The curvature of the energy in N for hard-core bosons on a square antiprism

The bonds ⟨ij⟩ are 1–2, 1–3, 1–7, 1–8, 2–3, 2–4, 2–8, 3–4, 3–5, 4–5, 4–6, 5–6, 5–7, 6–7, 6–8, 7–8. N bosons, at most one to a site, have H = Σ [V nᵢnⱼ − t(bᵢ†bⱼ + bⱼ†bᵢ)]. With E(N) the lowest eigenvalue, is G = E(N + 1) + E(N − 1) − 2E(N) positive?
  (a) N = 6; t = 2; V = 4 on 1–2, 1–8, 2–3, 3–4, 4–5, 5–6, 6–7, 7–8 and 1 elsewhere
  (b) N = 6; t = 1; V = −4

Bounds are rounded outwards (lower ones down, upper ones up). Percentages come from the rounded numbers as printed.

(a) Take N = 5. No off-diagonal element is positive, so by Perron–Frobenius some ground state is nonnegative and has every symmetry. Up to the site permutations (1 2 3 4 5 6 7 8) and (1 3)(4 8)(5 7), the amplitudes (with their weights) are ψ₁ on 11111000 (8), ψ₂ on 11110100 (16), ψ₃ on 11101100 (16), ψ₄ on 11101010 (8), ψ₅ on 11011010 (8). The weight w counts the configurations that share an amplitude. H is symmetric for the squared norm Σ wψ², and ⟨H⟩ = Σ wψ(Hψ)/Σ wψ². On the amplitudes, H acts as
  (Hψ)₁ = 19ψ₁ − 8ψ₂ − 4ψ₃
  (Hψ)₂ = −4ψ₁ + 13ψ₂ − 6ψ₃ − 2ψ₄ − 2ψ₅
  (Hψ)₃ = −2ψ₁ − 6ψ₂ + 8ψ₃ − 2ψ₄ − 4ψ₅
  (Hψ)₄ = −4ψ₂ − 4ψ₃ + 8ψ₄ − 4ψ₅
  (Hψ)₅ = −4ψ₂ − 8ψ₃ − 4ψ₄ + 7ψ₅
For any positive ψ, the lowest level is a weighted average of the entry-by-entry ratios Hψ/ψ, as the overlap of ψ with that nonnegative ground state shows. So the least ratio is a lower bound (Barta), while ⟨H⟩ is an upper bound. ψ = (13, 22, 31, 30, 40) gives Hψ = (−53, −92, −130, −132, −176), with ratios of about −4.08, −4.18, −4.19, −4.4, −4.4. The least gives E(5) ≥ −22/5 = −4.4, and ⟨H⟩ = (−5512 − 32384 − 64480 − 31680 − 56320)/(1352 + 7744 + 15376 + 7200 + 12800) ≤ −4.2808.

Take N = 6. The amplitudes (with their weights) are ψ₁ on 11111100 (8), ψ₂ on 11111010 (8), ψ₃ on 11110110 (8), ψ₄ on 11101110 (4). Now
  (Hψ)₁ = 20ψ₁ − 4ψ₂ − 4ψ₃
  (Hψ)₂ = −4ψ₁ + 21ψ₂ − 4ψ₃ − 4ψ₄
  (Hψ)₃ = −4ψ₁ − 4ψ₂ + 16ψ₃ − 4ψ₄
  (Hψ)₄ = −8ψ₂ − 8ψ₃ + 20ψ₄
ψ = (13, 18, 25, 26) gives Hψ = (88, 122, 172, 176), with ratios of about 6.77, 6.78, 6.88, 6.77. The least gives E(6) ≥ 88/13 ≥ 6.7692, and ⟨H⟩ = (9152 + 17568 + 34400 + 18304)/(1352 + 2592 + 5000 + 2704) = 1241/182 ≤ 6.8187.

Take N = 7. The amplitudes (with their weights) are ψ₁ on 11111110 (8). Now
  (Hψ)₁ = 22ψ₁
So E(7) = 22.

Hence G ≥ 22 − 4.4 − 2·6.8187 = 3.9626 and G ≤ 22 − 4.2808 − 2·6.7692 = 4.1808, a range of 5.3% of the uncertified numerical value 4.081. So G > 0, and at any chemical potential μ strictly between 11.2187 and 15.1813, E − μN is lower at N = 6 than at 5 or 7.

(b) Take N = 5. Up to the site permutations (1 2 3 4 5 6 7 8) and (1 3)(4 8)(5 7), the amplitudes (with their weights) are ψ₁ on 11111000 (8), ψ₂ on 11110100 (16), ψ₃ on 11101100 (16), ψ₄ on 11101010 (8), ψ₅ on 11011010 (8). Now
  (Hψ)₁ = −28ψ₁ − 4ψ₂ − 2ψ₃
  (Hψ)₂ = −2ψ₁ − 25ψ₂ − 3ψ₃ − ψ₄ − ψ₅
  (Hψ)₃ = −ψ₁ − 3ψ₂ − 23ψ₃ − ψ₄ − 2ψ₅
  (Hψ)₄ = −2ψ₂ − 2ψ₃ − 26ψ₄ − 2ψ₅
  (Hψ)₅ = −2ψ₂ − 4ψ₃ − 2ψ₄ − 22ψ₅
ψ = (19, 13, 10, 11, 9) gives Hψ = (−604, −413, −317, −350, −286), with ratios of about −31.79, −31.77, −31.7, −31.82, −31.78. The least gives E(5) ≥ −350/11 ≥ −31.8182, and ⟨H⟩ = (−91808 − 85904 − 50720 − 30800 − 20592)/(2888 + 2704 + 1600 + 968 + 648) ≤ −31.7693.

Take N = 6. The amplitudes (with their weights) are ψ₁ on 11111100 (8), ψ₂ on 11111010 (8), ψ₃ on 11110110 (8), ψ₄ on 11101110 (4). Now
  (Hψ)₁ = −38ψ₁ − 2ψ₂ − 2ψ₃
  (Hψ)₂ = −2ψ₁ − 36ψ₂ − 2ψ₃ − 2ψ₄
  (Hψ)₃ = −2ψ₁ − 2ψ₂ − 34ψ₃ − 2ψ₄
  (Hψ)₄ = −4ψ₂ − 4ψ₃ − 32ψ₄
ψ = (40, 37, 29, 29) gives Hψ = (−1652, −1528, −1198, −1192), with ratios of about −41.3, −41.30, −41.31, −41.10. The least gives E(6) ≥ −1198/29 ≥ −41.3104, and ⟨H⟩ = (−528640 − 452288 − 277936 − 138272)/(12800 + 10952 + 6728 + 3364) ≤ −41.2816.

Take N = 7. The amplitudes (with their weights) are ψ₁ on 11111110 (8). Now
  (Hψ)₁ = −52ψ₁
So E(7) = −52.

Hence G ≥ −52 − 31.8182 − 2·(−41.2816) = −1.255 and G ≤ −52 − 31.7693 − 2·(−41.3104) = −1.1485, a range of 8.8% of the numerical value −1.205. So G < 0, and N = 6 minimizes E − μN at no chemical potential μ.